Weighted clusters for the spin-1/2 Heisenberg model on the bilayer J₁–J₂ honeycomb lattice, J = (1, 1, 1)

Spins 1/2 sit on the infinite bilayer J₁–J₂ honeycomb lattice. Its 2D cell has four sites (A1 to A4), and A2(−1,0) is A2 shifted by (−1,0) cells. Each cell's 20 bonds form three symmetry classes:
class 1, J₁ = 1: A1–A2, A1–A2(−1,0), A1–A2(0,−1), A3–A4, A3–A4(1,0), A3–A4(0,1) (in a layer, making separate nets)
class 2, J₂ = 1: A1–A1(1,0), A1–A1(0,1), A1–A1(1,−1), A2–A2(1,0), A2–A2(0,1), A2–A2(1,−1), A3–A3(1,0), A3–A3(0,1), A3–A3(1,−1), A4–A4(1,0), A4–A4(0,1), A4–A4(1,−1) (in a layer, making separate nets)
class 3, J₃ = 1: A1–A4, A2–A3 (rungs, making dimers)
H = Σ J Sᵢ·Sⱼ counts each bond once, with ħ = 1. Bound the ground-state energy per site, e.

Bounds are rounded outwards (lower ones down, upper ones up). Unless stated otherwise, gaps and percentages come from the printed numbers.

Let c₁, c₂, c₃ be the means of ⟨S·S⟩ over each class. Then e = 1.5 c₁ + 3c₂ + 0.5 c₃. Adding angular momenta shows 3c₁ + 6c₂ + c₃ ≥ −3 on a ten-arm star. Multiplying by 0.5 gives e ≥ −1.5000.

Any state bounds e from above. These repeat a unit along the given cell vectors, perhaps with commuting or disjoint gates on top, so that interval arithmetic can evaluate them on the infinite lattice.
optimized unit | repeated by | e ≤
20 unentangled spins | (2,−3) (1,1) | −0.5295
20 spins with 100 commuting gates exp(−iθSᶻSᶻ), one a bond, in local axes | (2,−3) (1,1) | −0.6826
one 16-site cluster | (2,−2) (1,1) | −0.6402
one 16-site cluster joined by four 4-site gates | (2,0) (0,2) | −0.6845

For Anderson's cluster bound, spread one cell's total couplings, 6 for c₁, 12 for c₂ and 2 for c₃, over the matching terms in a cluster, to make an operator W. Averaged over its symmetry copies, ⟨W⟩ = 4e in the ground state, so e ≥ λ/4 for its lowest eigenvalue λ. The weights can be tuned, and other terms added with weights that cancel over equivalent places, since neither changes that average. These are six of 49 clusters tried with tuned weights, each the best trade-off of bound and simplicity in its size range, except III, picked as a weaker contrast:
I, a triangle with three of its 17 neighbours: A1, A2, A1(1,0), A1(0,1), A4, A4(1,0)
II, a triangle with five of its 17 neighbours: A1, A2, A1(1,0), A3, A2(0,−1), A2(1,−1), A2(1,0), A2(−1,0)
III, a class-3 bond with six of its 18 neighbours: A1, A4, A2, A3, A2(−1,0), A2(0,−1), A3(−1,0), A3(0,−1)
IV, A1 with its ten neighbours: A1, A4, A2, A2(−1,0), A2(0,−1), A1(1,0), A1(−1,0), A1(0,1), A1(0,−1), A1(1,−1), A1(−1,1)
V, A1 with its ten neighbours and one further site: A1, A2, A2(−1,0), A2(0,−1), A1(−1,0), A1(0,−1), A2(−1,−1), A1(1,−1), A1(−1,1), A1(1,0), A1(0,1), A4
VI, a class-1 bond with its 14 neighbours: A1, A2, A3, A4, A1(1,0), A1(0,1), A2(−1,0), A2(0,−1), A1(1,−1), A1(−1,1), A2(1,−1), A2(−1,1), A1(−1,0), A1(0,−1), A2(1,0), A2(0,1)

The table has certified lower bounds on e, with the number of free weights in brackets. The gap is from a row's best bound to the best trial state's energy, relative to that energy's magnitude, 0.6845.
cluster | sites | bonds by class | equal weights | tuned weights | added pair terms | added four-site terms | gap | seconds
I | 6 | 3+4+2 | −1.5372 | −1.1803 (3) | −1.1803 (4) | −1.1803 (10) | 72% | 0.1
II | 8 | 6+8+1 | −1.2768 | −0.9703 (6) | −0.9701 (7) | −0.9503 (19) | 39% | 0.3
III | 8 | 6+6+4 | −1.1895 | −1.1767 (1) | none free | none free | 72% | 0.3
IV | 11 | 9+15+1 | −1.1610 | −0.8776 (4) | none free | −0.8651 (17) | 26% | 0.7
V | 12 | 11+17+1 | −1.2227 | −0.8776 (14) | −0.8705 (27) | not run | 27% | 1
VI | 16 | 16+24+2 | −1.1446 | −0.8586 (11) | −0.8506 (23) | not run | 24% | 30
On VI, tuned weights close 62% of the gap from −1.1446 and added pair terms 1.7%. The 11 sites of IV beat the 12 of V by 0.0054.

Number the sites of VI from 1 to 16. Each row's terms share its weight evenly.
for | terms | equal weight | mean in a ground state of that W | tuned weight
c₁ | 1–2 | 0.375 | −0.184 | 1.265
c₁ | 1–7, 1–8, 2–5, 2–6 | 1.5 | −0.019 | 3.189
c₁ | 3–4 | 0.375 | −0.208 | −0.003
c₁ | 5–11, 6–12, 7–10, 8–9 | 1.5 | 0.139 | 0.737
c₁ | 5–15, 6–16, 7–13, 8–14 | 1.5 | −0.305 | 0.787
c₁ | 9–11, 10–12 | 0.75 | −0.302 | 0.025
c₂ | 1–5, 1–6, 2–7, 2–8 | 2 | −0.009 | 3.518
c₂ | 1–9, 1–10, 2–11, 2–12 | 2 | −0.050 | 2.946
c₂ | 1–13, 1–14, 2–15, 2–16 | 2 | −0.015 | 2.871
c₂ | 5–6, 7–8 | 1 | −0.422 | 0.646
c₂ | 5–9, 6–10, 7–12, 8–11 | 2 | −0.415 | 0.802
c₂ | 9–14, 10–13, 11–15, 12–16 | 2 | −0.372 | 0.871
c₂ | 13–14, 15–16 | 1 | −0.423 | 0.346
c₃ | 1–4, 2–3 | 2 | −0.680 | 2
Equal weights let c₂ be −0.423 on 13–14 but −0.009 on the equivalent 1–5. Tuning gives these two terms the weights 0.17 and 0.88, and both means become −0.164 in a mixture of the tuned W's lowest states. For total Sᶻ = 0, 1, 2, 3, 4, W's lowest levels are −3.4342, −3.4339, −3.4339, −3.4339, −3.3938, and no other sector goes below the least of them. With these rounded weights, interval Cholesky factorization proves W ≥ −3.4342, so e ≥ −0.8586.

That optimum still tells apart operators that the lattice makes equivalent. Added terms equalize the sets (a), (b) and (c) in turn, each the best of up to four tried, using seven of the twelve further free weights.
set | added terms | mean just before its turn | weight
(a) | S·S on 1–15, 1–16, 2–13, 2–14 | 0.054 | 0.12
(a) | S·S on 5–7, 6–8 | 0.074 | 0.45
(a) | S·S on 5–12, 6–11, 7–9, 8–10 | 0.022 | −0.12
(a) | S·S on 9–15, 10–16, 11–14, 12–13 | −0.033 | −0.45
(b) | S·S on 1–11, 1–12, 2–9, 2–10 | 0.103 | −0.53
(b) | S·S on 5–8, 6–7 | 0.151 | 0.53
(b) | S·S on 5–16, 6–15, 7–14, 8–13 | 0.122 | 0
(c) | S·S on 3–7, 3–8, 4–5, 4–6 | 0.115 | −0.48
(c) | S·S on 3–11, 3–12, 4–9, 4–10 | 0.124 | 0.11
(c) | S·S on 3–15, 3–16, 4–13, 4–14 | 0.123 | 0.37
The 14 earlier weights are now 1.34, 3.48, 0.09, 0.63, 0.58, −0.12, 3.58, 2.97, 3.05, 0.62, 0.7, 0.81, 0.27, 2. With this rounding, W ≥ −3.4041, so e ≥ −0.8511, a gain of 0.0075. With unrounded weights, the three steps bring 44%, 50% and 6% of the gain. The table's −0.8506 comes from a separate certificate, with all 23 free weights tuned to seven decimals.

The best lower bound is the table's entry for VI with added pair terms, whose certificate isn't printed. So −0.8506 ≤ e ≤ −0.6845, which is 0.1550 to 0.3211 below the unentangled state's −0.5295.
uncertified mean | optimum of cluster VI | best trial state | difference × coefficient in e
c₁ | −0.1012 | −0.1272 | −0.0390
c₂ | −0.1633 | −0.1054 | 0.1737
c₃ | −0.4174 | −0.3550 | 0.0312
The last column adds up to 0.1659, which differs from cluster VI's gap of 0.1661 owing to rounding.

Retuning cluster IV, without added terms, at other values of J₃ gives these bounds, beside its uncertified means:
J₃ | e ≥ | c₁ | c₂ | c₃
0.25 | −0.7531 | −0.12 | −0.18 | −0.22
0.5 | −0.7856 | −0.12 | −0.18 | −0.30
0.75 | −0.8276 | −0.12 | −0.17 | −0.37
1.25 | −0.9343 | −0.11 | −0.16 | −0.48
1.5 | −0.9961 | −0.11 | −0.15 | −0.51
2 | −1.1314 | −0.10 | −0.14 | −0.57
Used as a trial state at another J₃, the original ground state has energy e + (0.5 c₃)(J₃ − 1), which can't be below that row's bound. Since e ≤ −0.6845, J₃ = 0.25 gives c₃ ≤ (−0.7531 + 0.6845)/(−0.375) ≤ 0.183.